Anticommuting sets for the XXZ model on an open chain of four sites

Each site has a spin ½ with Pauli matrices X, Y, Z, and a string is a product of these. Enclose the lowest eigenvalue E₀ of
  (a) H = X₁X₂ + Y₁Y₂ + X₂X₃ + Y₂Y₃ + X₃X₄ + Y₃Y₄ + Z₁Z₂ + Z₂Z₃ + Z₃Z₄
  (b) H = X₁X₂ + Y₁Y₂ + X₂X₃ + Y₂Y₃ + X₃X₄ + Y₃Y₄ + Z₁Z₂ − 2Z₂Z₃ + Z₃Z₄

Bounds are rounded outwards (lower ones down, upper ones up). Percentages come from the rounded numbers as printed.

(a) Giving each term its own lowest eigenvalue, E₀ ≥ −9. These terms anticommute:
  X₁X₂ with Y₂Y₃, Z₂Z₃
  Y₁Y₂ with X₂X₃, Z₂Z₃
  X₂X₃ with Y₃Y₄, Z₁Z₂, Z₃Z₄
  Y₂Y₃ with X₃X₄, Z₁Z₂, Z₃Z₄
  X₃X₄ with Z₂Z₃
  Y₃Y₄ with Z₂Z₃
A sum Σ aP of mutually anticommuting strings squares to Σ a², so it is at least −√(Σ a²). Splitting the terms into such groups,
  X₂X₃ + Z₃Z₄ ≥ −√(1 + 1) = −√2
  Z₂Z₃ + Y₃Y₄ ≥ −√(1 + 1) = −√2
  Y₂Y₃ + X₃X₄ ≥ −√(1 + 1) = −√2
  X₁X₂ + Z₁Z₂ + Y₁Y₂ ≥ −3 (term by term)
and E₀ ≥ −3 − 3√2 ≥ −7.2427.

Putting a = ⟨P⟩ gives Σ⟨P⟩² ≤ 1 on any such set. These inequalities can be added with weights, even where the sets overlap. The weighted sets
  1 × {Y₁Y₂, X₂X₃}
  1 × {X₂X₃, Z₁Z₂}
  1 × {X₁X₂, Z₂Z₃}
  1 × {Y₂Y₃, X₃X₄}
  1 × {Y₂Y₃, Z₃Z₄}
  1 × {Y₃Y₄, Z₂Z₃}
add up to ⟨X₁X₂⟩² + ⟨Y₁Y₂⟩² + 2⟨X₂X₃⟩² + 2⟨Y₂Y₃⟩² + ⟨X₃X₄⟩² + ⟨Y₃Y₄⟩² + ⟨Z₁Z₂⟩² + 2⟨Z₂Z₃⟩² + ⟨Z₃Z₄⟩² ≤ 6. By Cauchy–Schwarz, with each squared coupling divided by its coefficient in that sum,
  ⟨H⟩² ≤ 6·(1 + 1 + 1/2 + 1/2 + 1 + 1 + 1 + 1/2 + 1) = 45,
so E₀ ≥ −3√5 ≥ −6.7083.

For an upper bound, start from the state with X₁X₂ = Y₁Y₂ = X₃X₄ = Y₃Y₄ = −1. With c = cos θ and s = sin θ, U = exp(iθG/2) has U†PU = cP + i·sPG if P anticommutes with G. Apply U in turn for
  G = Y₁Z₂X₃, c₁ = 24/25, s₁ = 7/25
  G = X₁Y₂Z₃, c₂ = 24/25, s₂ = 7/25
  G = X₁Z₂Y₃, c₃ = 24/25, s₃ = −7/25
Only products of the fixed strings have nonzero means in the starting state, so ⟨X₁X₂⟩ = ⟨X₃X₄⟩ = −c₂c₃ − s₁s₂s₃ = −14057/15625, ⟨Y₁Y₂⟩ = ⟨Y₃Y₄⟩ = −c₁c₂ = −576/625, ⟨X₂X₃⟩ = −s₁ = −7/25, ⟨Y₂Y₃⟩ = −s₁s₂c₃ + c₂s₃ = −5376/15625, ⟨Z₁Z₂⟩ = ⟨Z₃Z₄⟩ = −c₁c₃ = −576/625, ⟨Z₂Z₃⟩ = −s₂c₃ + s₁c₂s₃ = −5376/15625. This gives ⟨H⟩ = −14057/15625 − 576/625 − 7/25 − 5376/15625 − 14057/15625 − 576/625 − 576/625 − 5376/15625 − 576/625 ≤ −6.4538.

Hence −6.7083 ≤ E₀ ≤ −6.4538, a gap of 3.9% of the trial energy's depth below the spectrum's mean (at 0). Numerically (uncertified) E₀ ≈ −6.4641, so the lower bound has 96% of the slack. In the numerical ground state the sets have Σ⟨P⟩² ≈ 0.94, 0.94, 0.94, 0.94, 0.94, 0.94. Equality in the bound would need, among other things, ⟨X₂X₃⟩ ≈ −0.45, ⟨Y₂Y₃⟩ ≈ −0.45 and ⟨Z₂Z₃⟩ ≈ −0.45, where that state has −0.33, −0.33 and −0.33.

(b) Term by term, E₀ ≥ −10. Grouping the terms,
  X₂X₃ + Y₃Y₄ ≥ −√(1 + 1) = −√2
  −2Z₂Z₃ + X₃X₄ ≥ −√(4 + 1) = −√5
  Y₂Y₃ + Z₃Z₄ ≥ −√(1 + 1) = −√2
  X₁X₂ + Z₁Z₂ + Y₁Y₂ ≥ −3 (term by term)
and E₀ ≥ −3 − 2√2 − √5 ≥ −8.0645.

The weighted sets
  1 × {Y₁Y₂, X₂X₃}
  2 × {X₂X₃, Z₁Z₂}
  2 × {X₁X₂, Z₂Z₃}
  1 × {Y₁Y₂, Z₂Z₃}
  1 × {Y₂Y₃, X₃X₄}
  1 × {X₃X₄, Z₂Z₃}
  2 × {Y₂Y₃, Z₃Z₄}
  2 × {Y₃Y₄, Z₂Z₃}
add up to 2⟨X₁X₂⟩² + 2⟨Y₁Y₂⟩² + 3⟨X₂X₃⟩² + 3⟨Y₂Y₃⟩² + 2⟨X₃X₄⟩² + 2⟨Y₃Y₄⟩² + 2⟨Z₁Z₂⟩² + 6⟨Z₂Z₃⟩² + 2⟨Z₃Z₄⟩² ≤ 12. By Cauchy–Schwarz,
  ⟨H⟩² ≤ 12·(1/2 + 1/2 + 1/3 + 1/3 + 1/2 + 1/2 + 1/2 + 4/6 + 1/2) = 52,
so E₀ ≥ −2√13 ≥ −7.2112.

For an upper bound, take these blocks side by side (unnormalized, with Z = 1 on ↑):
  |↑↓⟩ − |↓↑⟩ on sites 1 and 2, with ⟨X₂⟩ = ⟨Y₂⟩ = ⟨Z₂⟩ = 0, ⟨X₁X₂⟩ = ⟨Y₁Y₂⟩ = ⟨Z₁Z₂⟩ = −1
  |↑↓⟩ − |↓↑⟩ on sites 3 and 4, with ⟨X₃⟩ = ⟨Y₃⟩ = ⟨Z₃⟩ = 0, ⟨X₃X₄⟩ = ⟨Y₃Y₄⟩ = ⟨Z₃Z₄⟩ = −1
A term's mean is the product of its parts' means in the blocks. This gives ⟨H⟩ = −1 − 1 − 1 − 1 − 1 − 1 = −6.

Hence −7.2112 ≤ E₀ ≤ −6, a gap of 20% of the trial energy's depth below the spectrum's mean (at 0). Numerically E₀ ≈ −6.5799, so the lower bound has 52% of the slack. In the ground state the sets have Σ⟨P⟩² ≈ 0.82, 0.97, 0.97, 0.97, 0.82, 0.97, 0.97, 0.97. Equality in the bound would need, among other things, ⟨X₂X₃⟩ ≈ −0.55, ⟨Y₂Y₃⟩ ≈ −0.55 and ⟨Z₂Z₃⟩ ≈ 0.55, where that state has −0.11, −0.11 and 0.40.